Barta bounds for the 5gφ level of NaLi¹³⁺ at R = 1.5

An electron in ℝ³ has H = −½Δ − 11/r_A − 3/r_B in atomic units, with A and B fixed 1.5 apart. With ξ = (r_A+r_B)/1.5 and η = (r_B−r_A)/1.5, 5gφ is ρ³e^(3iφ)f(ξ)g(η), in cylindrical ρ and φ, where f has no node and g has one node. We enclose its energy E without any integral.

Bounds are rounded outwards (lower ones down, upper ones up). Gaps come from the printed bounds.

For E = −(8/9)p², 2r_Ar_B(H−E) acts on fg as the sum of
X = −(ξ²−1)∂² − 8ξ∂ + p²(ξ²−1) − 21ξ and Y = −(1−η²)∂² + 8η∂ + p²(1−η²) − 12η.
X's lowest eigenvalue α and Y's second β grow with p and cancel at 5gφ, so α + β ≥ 0 at some p proves E ≥ −(8/9)p². Barta's inequality, applied between the nodes, keeps them within the ranges of Xf/f and Yg/g for trial functions with the right numbers of nodes. These ratios have poles unless Xf and Yg vanish at the nodes.

From below, take p = 2.061, t = (ξ−1)/(ξ+1) in [0,1), and f = (ξ+1)^(1.095) e^(−2.061ξ)h(t). Then Xf/f has the term (4.122×5.095 − 21)ξ ≥ 0.00159, and the rest is −8.8936 − 4.4840t − [t(1−t)²h″ + (4 − 8.054t − 4.19t²)h′]/h. Put h = exp(∫v dt) with v = 0.385. That makes the rest
−10.4336 − 1.5315t + 1.9096t² − 0.1482t³,
whose turning and end values are −10.4336 at t = 0, −10.7509 at 0.42 and −10.2037 at 1. Adding the ξ term's 0.00159, α ≥ −10.750.
Put g = (η−0.296)exp(∫v dη) with v = ℓ + (η−0.296)(0.237 − 0.051η), where ℓ ≈ 1.2977 has the least degree that makes Yg vanish at 0.296. Then Yg/g = 4.2477 − 12η − 4.2477η² − (1−η²)(1.7590 + 0.5169η − 0.0617η² − 0.0257η³ + 0.0026η⁴) + 8η(1.2275 + 0.2521η − 0.051η²) − (−8.2942 − 2.6974η − 0.474η² + 0.102η³), the last bracket coming from differentiating the factor (η−0.296). That is
10.7830 + 0.0009η + 0.0637η² + 0.0326η³ − 0.0643η⁴ − 0.0257η⁵ + 0.0026η⁶,
whose turning and end values are 10.7772 at η = −1, 10.7922 at −0.62, 10.7830 at −0.01, 10.8073 at 0.77 and 10.7928 at 1. So β ≥ 10.777, α + β ≥ 0.027, and E ≥ −(8/9)(2.061)² ≥ −3.7758. Here and below, coefficients are shown rounded, but each step and value uses the exact ones.

From above, take p = 2.03, and f = (ξ+1)^(1.17) e^(−2.03ξ)h(t). Then Xf/f has the term (4.06×5.17 − 21)ξ ≤ −0.0098, and the rest is −9.430 − 4.879t − [t(1−t)²h″ + (4 − 7.78t − 4.34t²)h′]/h. Put h = exp(∫v dt) with v = 0.4. That makes the rest
−11.030 − 1.927t + 2.056t² − 0.16t³,
whose turning and end values are −11.030 at t = 0, −11.500 at 0.50 and −11.061 at 1. Adding the ξ term's −0.0098, α ≤ −11.04.
Put g = (η−0.29)exp(∫v dη) with v = ℓ + (η−0.29)(0.22 − 0.05η), where ℓ ≈ 1.267 has the least degree that makes Yg vanish at 0.29. Then Yg/g = 4.121 − 12η − 4.121η² − (1−η²)(1.681 + 0.464η − 0.065η² − 0.023η³ + 0.003η⁴) + 8η(1.203 + 0.235η − 0.05η²) − (−8.295 − 2.633η − 0.44η² + 0.1η³)
= 10.734 − 0.209η − 0.059η² − 0.012η³ − 0.068η⁴ − 0.023η⁵ + 0.003η⁶,
whose turning and end values are 10.856 at η = −1, 10.856 at −0.97 and 10.365 at 1. So β ≤ 10.86, α + β ≤ −0.18, and E ≤ −(8/9)(2.03)² ≤ −3.66.

At p = 2.061, α's floor −10.750 becomes −13.38 without the coefficient 0.385. At p = 2.061, β's floor 10.777 becomes 8.11 with the node 0.296 at 0.246, 8.46 with the node 0.296 at 0.346, 8.32 without the coefficient 0.237 and 10.24 without the coefficient −0.051. Without (ξ+1)^(1.095), Xf/f would fall like −4.512ξ and give no bound.

Tuning p, the nodes and the polynomials in the two exponents, of the listed degrees in t and η, gives these bounds on E. It starts from a fit to the finite-difference results below. The slack is how far the floors lie under α and β at the true p.
degrees | lower | upper | gap/(−E) | slack under α, β | time
0, 1 | −4.42 | −3.37 | 28% | 3, 2 | 50 ms
0, 2 | −4.10 | −3.44 | 18% | 3, 0.1 | 80 ms
1, 3 | −3.771 | −3.713 | 1.5% | 0.02, 0.009 | 0.1 s
1, 4 | −3.770 | −3.713 | 1.5% | 0.02, 0.0002 | 0.1 s
2, 5 | −3.76744 | −3.76643 | 0.027% | 0.004, 4×10⁻⁵ | 0.1 s
3, 7 | −3.766936 | −3.766842 | 0.0025% | 6×10⁻⁵, <10⁻⁶ | 0.2 s
4, 9 | −3.7669282 | −3.7669252 | 8.0×10⁻⁵% | 1×10⁻⁵, <10⁻⁶ | 0.2 s

Finite differences, uncertified, give E ≈ −3.76693 and α = −β ≈ −10.79, with g vanishing at η ≈ 0.296.